Temple and Schur bounds for Ni₄ as a butterfly

All 4 sites are Ni²⁺ (s = 1). H = Σ J Sᵢ·Sⱼ over 5 bonds (model values, cm⁻¹):
J = 10 on 1–4, 2–3, 2–4
J = 9 on 1–3
J = −4 on 1–2
Bound E(S), the lowest energy of total spin S, and find the ground state's spin.

Bounds are rounded outwards (lower ones down, upper ones up), and the squared elements w and the terms of Schur's sum are rounded up. Errors and differences come from the printed numbers.

With S(…) summing spins, H is H₀ = −4 S₁·S₂ + 10 S(1,2)·S(3,4) plus V = −S₁·S₃. If S(1,2) and S(3,4) have spins a and b, H₀ has Kambe's levels ε = −7 a(a+1) − 5 b(b+1) + 5 S(S+1) + 8. Also −S₁·S₃ ≥ −1×1 = −1.

By Weyl, a sector's nth level is at least its nth ε − 1; ρ is this bound for n = 2. Its first Kambe state has ⟨H⟩ = η ≥ E, where each bond of V adds J × projection factors × the dot product of the groups it joins. V's squared elements w to other states follow from 6j symbols, and only nonzero ones are listed. Temple gives E ≥ η − Σw/(ρ − η) if η < ρ. The Schur complement gives E ≥ L if L < ρ and Σ w/(ε − 1 − L) ≤ η − L.

S = 0, 3 multiplets: (a, b) = (2, 2) at ε = −64, (1, 1) at −16, (0, 0) at 8.
  η = −64 − 1×(1/2)×(1/2)×(−6) = −62.5, and ρ = −17.
  To (1, 1) at −16: w < 0.416667
  Temple: E ≥ −62.5 − 0.416667/45.5 ≥ −62.50916.
  Schur: L = −62.50916 works, as 0.416667/45.50916 ≤ 0.00915568 ≤ 0.00916.

S = 1, 6 multiplets: (a, b) = (2, 2) at ε = −54, (2, 1) at −34, (1, 2) at −26, (1, 1) at −6, …
  η = −54 − 1×(1/2)×(1/2)×(−5) = −52.75, and ρ = −35.
  To (2, 1) at −34: w = 3/16 = 0.1875
  To (1, 2) at −26: w = 3/16 = 0.1875
  To (1, 1) at −6: w = 5/16 = 0.3125
  Temple: E ≥ −52.75 − 0.6875/17.75 ≥ −52.78874.
  Schur: L = −52.77466 works, as 0.1875/17.77466 + 0.1875/25.77466 + 0.3125/45.77466 ≤ 0.010549 + 0.007275 + 0.006827 = 0.024651 ≤ 0.02466.

Diagonalization certifies −62.5088672 ≤ E(0) ≤ −62.5088671. Errors from that upper end, relative to η − E ≈ −62.5 + 62.5088671 = 0.0088671, with Schur and Ritz keeping the lowest Kambe states exactly:
  Weyl: ≥ −65 (28094%)
  Temple: ≥ −62.50916 (3.3%)
  1 state: ≥ −62.50916 (3.3%), ≤ −62.5 (100%)
  2 states: ≥ −62.5088672 (<0.01%), ≤ −62.5088635 (0.041%)
With the true second level, about −15.5477, in place of ρ, Temple's formula would give −62.5 − 0.416667/46.9523 ≈ −62.5088743, an error of 0.081%.

For other spins Weyl gives E(2) ≥ −35 from (2, 2), E(3) ≥ −5 from (2, 2), E(4) ≥ 35 from (2, 2). So S = 0 is lowest, by between −52.77466 + 62.5088671 = 9.7342071 and −52.75 + 62.5088672 = 9.7588672 cm⁻¹.